Lowest energy at 8 flux quanta per cell in a hexagonal lattice with plane group p6mm

A spinless charge in the infinite plane has H = (−i∇ − A)² + V, with

V = −0.4 C₁ + 0.4 C₂
C₁ = cos(2x − y) + cos(x − 2y) + cos(x + y)
C₂ = cos 2x + cos 2y + cos(2x − 2y)

The coordinates are the phases bᵢ·r of the cell's reciprocal basis, so ∇² = ∂x² + ∂x∂y + ∂y², with energies in units of ħ²b₁²/2m. Reciprocal vectors G = (h, j) have integer entries, and |G|² = h² + hj + j². Lengths are in units of 1/b₁. The field B = curl A is uniform, and B times the cell's area is 2π × 8. Bound the bottom E₀ of the spectrum.

Bounds are rounded outwards (lower ones down, upper ones up) unless marked ≈, and the factors exp(−X/2) and √(1 − exp(−X)) below are rounded up. Percentages come from the printed numbers.

The cell's area is 4π²/√0.75, so B ≈ 1.102658, and without V the Landau levels are (2n + 1)B. Term by term V ≥ −(0.4×3 + 0.4×3) = −2.4, and subdividing the cell proves V ≥ v = −1.81. Hence E₀ ≥ B + v ≥ −0.708. By the diamagnetic inequality, E₀ is also at least its value with no field, which plane waves put above −0.159. To mix the two, let K = (−i∇ − A)² ≥ B and write H = 0.6K + (0.4K + V). The bracket is at least the bottom of −0.4∇² + V, which plane waves put above −0.477. So E₀ ≥ 0.6B − 0.477 ≥ 0.184, better than either.

Let P project on the lowest Landau level. It turns a wave exp(iG·r) into exp(−X/2) times a unitary, with X = |G|²/2B. These are the waves of V and V²:

wave | G² | sum of coefficients' sizes ≤ | X | exp(−X/2) ≤
C₁ | 3 | 3 | 1.36 | 0.507
C₂ | 4 | 3 | 1.814 | 0.404
C₃ = cos x + cos y + cos(x − y) | 1 | 3 | 0.453 | 0.798
C₄ = cos(3x − 2y) + cos(3x − y) + cos(2x − 3y) + cos(2x + y) + cos(x − 3y) + cos(x + 2y) | 7 | 6 | 3.17 | 0.205
C₅ = cos 3x + cos 3y + cos(3x − 3y) | 9 | 3 | 4.081 | 0.130
C₆ = cos(4x − 2y) + cos(2x − 4y) + cos(2x + 2y) | 12 | 3 | 5.44 | 0.066
C₇ = cos(4x − 3y) + cos(4x − y) + cos(3x − 4y) + cos(3x + y) + cos(x − 4y) + cos(x + 3y) | 13 | 6 | 5.89 | 0.053
C₈ = cos 4x + cos 4y + cos(4x − 4y) | 16 | 3 | 7.26 | 0.027

So ‖PVP‖ ≤ 1.2×0.507 + 1.2×0.404 = 1.0932. Each wave leaks out of the level with amplitude √(1 − exp(−X)), so the squared coupling to higher levels is at most (1.2×0.863 + 1.2×0.915)² ≤ 4.56. It's also at most ‖PV²P‖, and
V² = 0.48 + 0.16 C₁ + 0.16 C₂ − 0.32 C₃ − 0.16 C₄ + 0.16 C₅ + 0.24 C₆ − 0.16 C₇ + 0.08 C₈
makes that at most 0.48 + 0.48×0.507 + 0.48×0.404 + 0.96×0.798 + 0.96×0.205 + 0.48×0.13 + 0.72×0.066 + 0.96×0.053 + 0.24×0.027 ≤ 2.05. The two blocks of H are at least B − 1.0932 ≥ 0.0094 and 3B + v ≥ 1.4979. The 2×2 matrix with that diagonal and squared coupling 2.05 gives E₀ ≥ −0.861, which is no improvement. From above, the level's Gaussian state damps each wave by exp(−X). Centred at (2/3, 4/3)π, where C₁ ≈ 3.00 and C₂ ≈ −1.50, it gives E₀ ≤ 0.697.

The unitaries for (1, 0) and (0, 1) commute up to exp(±2πi × 1/8), so they reduce to 8×8 clock and shift matrices, times phases exp(iθ₁) and exp(iθ₂). Now let P keep N levels. At each θ, Ritz's method gives an upper bound. Any E < (2N + 1)B + v is a lower one if no eigenvalue falls below it on subtracting [PV²P − (PVP)²]/[(2N + 1)B + v − E] (Schur). The best state's energy is stationary in θ, so a grid of half-spacing δ misses it by at most ½Σ|V(G)|(|h| + |j|)²δ² ≈ 9.20δ², an allowance that the lower bounds include.

N | (2N + 1)B + v | E₀ ≥ | E₀ ≤ | width/(B − E₀) | allowance for θ | time
1 | 1.50 | 0.144 | 0.654 | 82% | 0.0044 | 0.4 s
2 | 3.70 | 0.421 | 0.538 | 19% | 0.00049 | 3.0 s
4 | 8.11 | 0.4752 | 0.4806 | 0.86% | 0.00049 | 5.6 s
8 | 16.94 | 0.47703 | 0.47759 | 0.090% | 0.00049 | 18 s

So 0.47703 ≤ E₀ ≤ 0.47759, and the lattice lowers the energy by between 0.62506 and 0.62563. The lowest level's upper bound alone finds 72% of the proved 0.62506. At other fields:

flux quanta | B | E₀ | B − E₀
0 | 0 | [−0.159, −0.158] | [0.158, 0.159]
4 | 0.5513 | [0.173, 0.176] | [0.375, 0.379]
8 | 1.102658 | [0.47703, 0.47759] | [0.62506, 0.62563]
16 | 2.2053 | [1.255, 1.257] | [0.948, 0.951]